Building Bazley's bound for ¹Ag, ³B₃u and ¹B₃u in He₂H₃⁵⁺ (centred square, R = 1 bohr)

Two electrons move in the continuum around fixed nuclei: He(1), H(2), He(2) and H(3) go round a square, at a distance R from H(1) at its centre, where R = 1. In atomic units Ĥ = h₁ + h₂ + 1/r₁₂, with h = −∇²/2 − 1/r_H(1) − 2/r_He(1) − 1/r_H(2) − 2/r_He(2) − 1/r_H(3). Energies omit the nuclear repulsion, 2·1/1 + 2·2/1 + 4·2/1.4142 + 1/2 + 4/2 ≈ 14.157. The point group is D2h, with H(1) at (0, 0, 0), He(1) at (1.00, 0, 0) and H(2) at (0, 1.00, 0) and the others placed by symmetry. In each of the sectors ¹Ag (totally symmetric), ³B₃u (transforming like x) and ¹B₃u, the levels are E₀ ≤ E₁ ≤ …, with each multiplet counted once. Which configurations carry the lower bound on E₀?

Bounds are rounded outwards (lower ones down, upper ones up). Gaps and percentages come from the printed numbers.

The states of h below −1.28 are counted by the eigenvalues above 1 of its Birman–Schwinger kernel. Expanding that in 1925 Sturmians, with a bound on the rest, shows that eigenvalue number 28 is at most 0.976, so there are only 27: 7×ag + 5×b₃u + 4×b₂u + 4×b₁u + 2×b₁g + 2×b₂g + 2×b₃g + au. Gaussian orbitals |i⟩ approximate those, and 2×b₂u + 4×ag + 2×b₃u + b₁u + b₁g + b₂g + b₃g more, marked °, allow for correlation. Bounds on their residuals prove h ≥ Σ eᵢ|i⟩⟨i| − 1.28(1 − P), where P projects on all 39. These are the main ones used below, with their radius about the centre of charge, their mean inverse distance from each kind of centre (which shows where they sit) and their e:

orbital | √⟨r²⟩ | ⟨1/r_H(1)⟩ | ⟨1/r_He(1)⟩ | ⟨1/r_H(2)⟩ | e
1ag | 0.926 | 1.55 | 1.15 | 0.91 | −6.161
1b₃u | 1.18 | 1.00 | 1.42 | 0.72 | −5.126
1b₂u | 1.28 | 0.96 | 0.73 | 1.11 | −4.051
2ag | 1.35 | 1.07 | 1.14 | 0.81 | −3.569
1b₁u | 1.4 | 0.90 | 0.71 | 0.70 | −3.435
3ag | 1.8 | 0.88 | 0.62 | 0.75 | −2.922
2b₃u | 2.4 | 0.53 | 0.59 | 0.46 | −2.264
5ag | 2.9 | 0.55 | 0.50 | 0.41 | −1.768
5b₃u | 4.2 | 0.33 | 0.34 | 0.29 | −1.314
8ag° | 2.4 | 1.36 | 0.93 | 0.63 | −0.843
9ag° | 2.3 | 0.76 | 0.93 | 0.85 | −0.640
7b₃u° | 2.6 | 0.80 | 0.96 | 0.58 | −0.357

Without repulsion a configuration has its bare energy, the sum of its e. A state with an electron outside P is only known to lie above −6.161 − 1.28 = −7.441, a ceiling on every bound from these orbitals. Bazley's projection restores part of the repulsion: by Cauchy–Schwarz, 1/r₁₂ is at least the operator that is (Q r₁₂ Q)⁻¹ on a set Q of configurations and 0 elsewhere, so that replacement lowers every level. A bound is set either by an eigenvalue of the matrix inside Q or by something left outside. Q starts from the lowest configuration. Each later step adds the lowest one outside if that holds the bound down, and otherwise the one that gains most at that step. The first few give a certificate: with their bare energies D on a diagonal and a rounded matrix M ≥ Q r₁₂ Q, completing squares in D + M⁻¹ − x leaves as many negative ones as there are eigenvalues below x. That is done with the exact M⁻¹ and shown rounded, without terms under 0.0005, and rounding M and x can leave it a little below the table's row for the same configurations. The conclusions use each table's last row, and not these short certificates.

¹Ag has 11·12/2 (ag⊗ag) + 7·8/2 (b₃u⊗b₃u) + 6·7/2 (b₂u⊗b₂u) + 5·6/2 (b₁u⊗b₁u) + 3·4/2 (b₁g⊗b₁g) + 3·4/2 (b₂g⊗b₂g) + 3·4/2 (b₃g⊗b₃g) + 1·2/2 (au⊗au) = 149 configurations. From above, 256 correlated Gaussians give −11.3233, which leaves 0.9987 to recover from bare (1ag)².

added to Q | its bare energy | bound set by | E₀ ≥ | recovered
(1ag)² | −6.161 − 6.161 = −12.322 | Q's matrix | −11.487 | 83.6%
(1b₃u)² | −5.126 − 5.126 = −10.252 | Q's matrix | −11.453 | 87.0%
1ag 3ag | −6.161 − 2.922 = −9.083 | Q's matrix | −11.430 | 89.3%
1ag 2ag | −6.161 − 3.569 = −9.730 | Q's matrix | −11.424 | 89.9%
(1b₂u)² | −4.051 − 4.051 = −8.102 | Q's matrix | −11.417 | 90.6%
(2ag)² | −3.569 − 3.569 = −7.138 | Q's matrix | −11.413 | 91.0%
(1b₁u)² | −3.435 − 3.435 = −6.870 | Q's matrix | −11.409 | 91.4%
all 149 |  | Q's matrix | −11.361 | 96.2%

For the first three, with x = −11.431:

rows of M | rows of M⁻¹, to four decimals | diagonal of D + M⁻¹ − x
1.197  −0.325  −0.272 | 0.9180  0.1967  0.1284 | 0.0270
−0.325  1.481  0.055 | 0.1967  0.7181  0.0075 | 1.8971
−0.272  0.055  1.861 | 0.1284  0.0075  0.5559 | 2.9039

The quadratic form is about 2.904(v₃ + 0.044v₁ + 0.003v₂)² + 1.897(v₂ + 0.104v₁)² + 0.0010v₁². Outside Q nothing is below 1ag 2ag at −9.730, so E₀ ≥ −11.431, against the table's −11.430.

³B₃u has 11·7 (ag⊗b₃u) + 6·3 (b₂u⊗b₁g) + 5·3 (b₁u⊗b₂g) + 3·1 (b₃g⊗au) = 113 configurations. From above, 256 correlated Gaussians give −10.6336, which leaves 0.6534 to recover from bare 1ag 1b₃u.

added to Q | its bare energy | bound set by | E₀ ≥ | recovered
1ag 1b₃u | −6.161 − 5.126 = −11.287 | Q's matrix | −10.697 | 90.3%
1b₃u 2ag | −5.126 − 3.569 = −8.695 | Q's matrix | −10.675 | 93.7%
1b₃u 3ag | −5.126 − 2.922 = −8.048 | Q's matrix | −10.668 | 94.7%
1ag 2b₃u | −6.161 − 2.264 = −8.425 | Q's matrix | −10.664 | 95.3%
1b₃u 5ag | −5.126 − 1.768 = −6.894 | Q's matrix | −10.662 | 95.7%
1b₃u 8ag° | −5.126 − 0.843 = −5.969 | Q's matrix | −10.660 | 96.0%
1ag 7b₃u° | −6.161 − 0.357 = −6.518 | Q's matrix | −10.658 | 96.3%
all 113 |  | Q's matrix | −10.642 | 98.7%

For the first three, with x = −10.669:

rows of M | rows of M⁻¹, to four decimals | diagonal of D + M⁻¹ − x
1.694  −0.388  −0.210 | 0.6266  0.1247  0.0624 | 0.0086
−0.388  1.930  0.038 | 0.1247  0.5432  0.0027 | 2.5172
−0.210  0.038  2.034 | 0.0624  0.0027  0.4980 | 3.1190

The quadratic form is about 3.119(v₃ + 0.020v₁ + 0.001v₂)² + 2.517(v₂ + 0.050v₁)² + 0.0012v₁². Outside Q nothing is below 1ag 2b₃u at −8.425, so E₀ ≥ −10.669, against the table's −10.668.

¹B₃u has 11·7 (ag⊗b₃u) + 6·3 (b₂u⊗b₁g) + 5·3 (b₁u⊗b₂g) + 3·1 (b₃g⊗au) = 113 configurations. From above, 256 correlated Gaussians give −10.1244, which leaves 1.1626 to recover from bare 1ag 1b₃u.

added to Q | its bare energy | bound set by | E₀ ≥ | recovered
1ag 1b₃u | −6.161 − 5.126 = −11.287 | Q's matrix | −10.329 | 82.4%
1b₃u 2ag | −5.126 − 3.569 = −8.695 | Q's matrix | −10.301 | 84.8%
1ag 2b₃u | −6.161 − 2.264 = −8.425 | Q's matrix | −10.283 | 86.4%
1ag 7b₃u° | −6.161 − 0.357 = −6.518 | Q's matrix | −10.274 | 87.1%
1ag 5b₃u | −6.161 − 1.314 = −7.475 | Q's matrix | −10.264 | 88.0%
1b₃u 3ag | −5.126 − 2.922 = −8.048 | Q's matrix | −10.252 | 89.0%
1b₃u 9ag° | −5.126 − 0.640 = −5.766 | Q's matrix | −10.248 | 89.4%
all 113 |  | Q's matrix | −10.188 | 94.5%

For the first three, with x = −10.285:

rows of M | rows of M⁻¹, to four decimals | diagonal of D + M⁻¹ − x
1.045  −0.240  −0.249 | 1.0201  0.1782  0.0932 | 0.0181
−0.240  1.291  0.159 | 0.1782  0.8120  −0.0350 | 2.4020
−0.249  0.159  2.422 | 0.0932  −0.0350  0.4248 | 2.2848

The quadratic form is about 2.402(v₂ + 0.074v₁ − 0.015v₃)² + 2.284(v₃ + 0.042v₁)² + 0.0008v₁². Outside Q nothing is below 1b₃u 3ag at −8.048, so E₀ ≥ −10.285, against the table's −10.283.

Taking out of the full Q every configuration with an orbital of one symmetry lowers the bounds by:

orbitals | ¹Ag | ³B₃u | ¹B₃u
ag | 0.961 (to bare (1ag)²) | 0.645 (to bare 1ag 1b₃u) | 1.099 (to bare 1ag 1b₃u)
b₃u | 0.043 | 0.645 (to bare 1ag 1b₃u) | 1.099 (to bare 1ag 1b₃u)
b₂u | 0.016 | 0.003 | 0.016
b₁g | 0.002 | 0.003 | 0.016
b₁u | 0.007 | 0.002 | 0.010
b₂g | 0.001 | 0.002 | 0.010
b₃g | 0.001 | under 0.001 | under 0.001
au | under 0.001 | under 0.001 | under 0.001

The full bounds took 34 s. In the vector that attains each (uncertified), the slack comes from the projected repulsion and from replacing h by e. Those two parts reach from the unrounded bound up to that vector's own true energy, and so need not add up to the gap to the Gaussians' upper bound. That gap is also given relative to the ionization energy (the ion's ground energy, from a separate trial function, less this level's upper bound: −6.159 + 11.323 = 5.164 for ¹Ag, −6.159 + 10.633 = 4.474 for ³B₃u, −6.159 + 10.124 = 3.965 for ¹B₃u).

sector | leading weights | true − projected repulsion | ⟨h₁ + h₂⟩ − bare | gap
¹Ag | (1ag)² 0.976, (1b₃u)² 0.015, 1ag 3ag 0.0036 | 0.9394 − 0.8996 = 0.0398 | 0.0036 | 0.0377 (0.73%)
³B₃u | 1ag 1b₃u 0.994, 1b₃u 2ag 0.0034, 1ag 2b₃u 0.00057 | 0.6344 − 0.6299 = 0.0045 | 0.0038 | 0.0084 (0.19%)
¹B₃u | 1ag 1b₃u 0.981, 1b₃u 2ag 0.0086, 1ag 2b₃u 0.0052 | 1.1079 − 1.0386 = 0.0693 | 0.0052 | 0.0636 (1.6%)